Bazley's bounds for two particles in a three-dimensional trap, with Rydberg-dressed repulsion

Two particles in ℝ³ have H = ½(p₁² + p₂² + r₁² + r₂²) + V in oscillator units, with V = 500/(1 + r⁶) at distance r. E is the lowest level with relative angular momentum 4 (as for bosons) and an unexcited centre of mass.

Bounds are rounded outwards (lower ones down, upper ones up). Gaps and other percentages come from the printed numbers.

Write the state as f(r) times the free r⁴ exp(−r²/4). On f, H = 7 + K + V, and means ⟨…⟩ have the weight r¹⁰ exp(−r²/2). Here Krᵏ = k rᵏ − k(k + 9) rᵏ⁻², so Kr² = −22 + 2r². ⟨Krᵏ⟩ = 0 gives ⟨r²⟩ = 11, ⟨r⁴⟩ = 143, ⟨r⁶⟩ = 2145, ⟨r⁸⟩ = 36465 and ⟨r¹⁰⟩ = 692835.

K has eigenfunctions f₀ = 1 and f₁ = 1 − (1/11)r², at 0 and 2, and ⟨f₁²⟩ = ⟨1 − (2/11)r² + (1/121)r⁴⟩ = 1 − 2 + 13/11 = 2/11. If P projects on the first n, Schwarz's inequality gives Bazley's V ≥ P(PV⁻¹P)⁻¹P. K plus this smaller operator is an n × n matrix with all other levels untouched, so its levels are lower bounds. V⁻¹ = (1 + r⁶)/500 needs
⟨f₀|1 + r⁶|f₀⟩ = ⟨1 + r⁶⟩ = 1 + 2145 = 2146
⟨f₀|1 + r⁶|f₁⟩ = ⟨1 − (1/11)r² + r⁶ − (1/11)r⁸⟩ = 1 − 1 + 2145 − 3315 = −1170
⟨f₁|1 + r⁶|f₁⟩ = ⟨1 − (2/11)r² + (1/121)r⁴ + r⁶ − (2/11)r⁸ + (1/121)r¹⁰⟩ = 13652/11.
Normalized, V⁻¹ ≈ [[4.292, −5.488], [−5.488, 13.65]], which is inverted before rounding.
n = 1 gives the level 500/2146 ≈ 0.233 < 2, so E − 7 ≥ 0.232.
For n = 2, inverting and adding K gives [[0.479, 0.193], [0.193, 2.151]], with lowest eigenvalue 1.315 − √(0.836² + 0.193²) ≈ 0.457 < 4, so E − 7 ≥ 0.457.

Rayleigh–Ritz in the same functions gives upper bounds. Here are the bounds on E − 7, with gaps relative to V's shift of this level, about 0.652.
n | lower | upper | gap
1 | 0.232 | 1.476 | 191%
2 | 0.457 | 0.694 | 36%
4 | 0.629 | 0.655 | 4.0%
8 | 0.6514 | 0.6534 | 0.31%
16 | 0.65233 | 0.65251 | 0.028%
32 | 0.6524865 | 0.6524916 | 0.00078%
The last step divides the gap by 0.028/0.00078 ≈ 36, and 94% of the rest is the lower bound's, measured from the middle of the final enclosure. Inner projections and Rayleigh–Ritz on 24 powers of r, odd ones included (0.29 s), give 0.652491270 ≤ E − 7 ≤ 0.652491363. Altogether 7.652491270 ≤ E ≤ 7.652491363.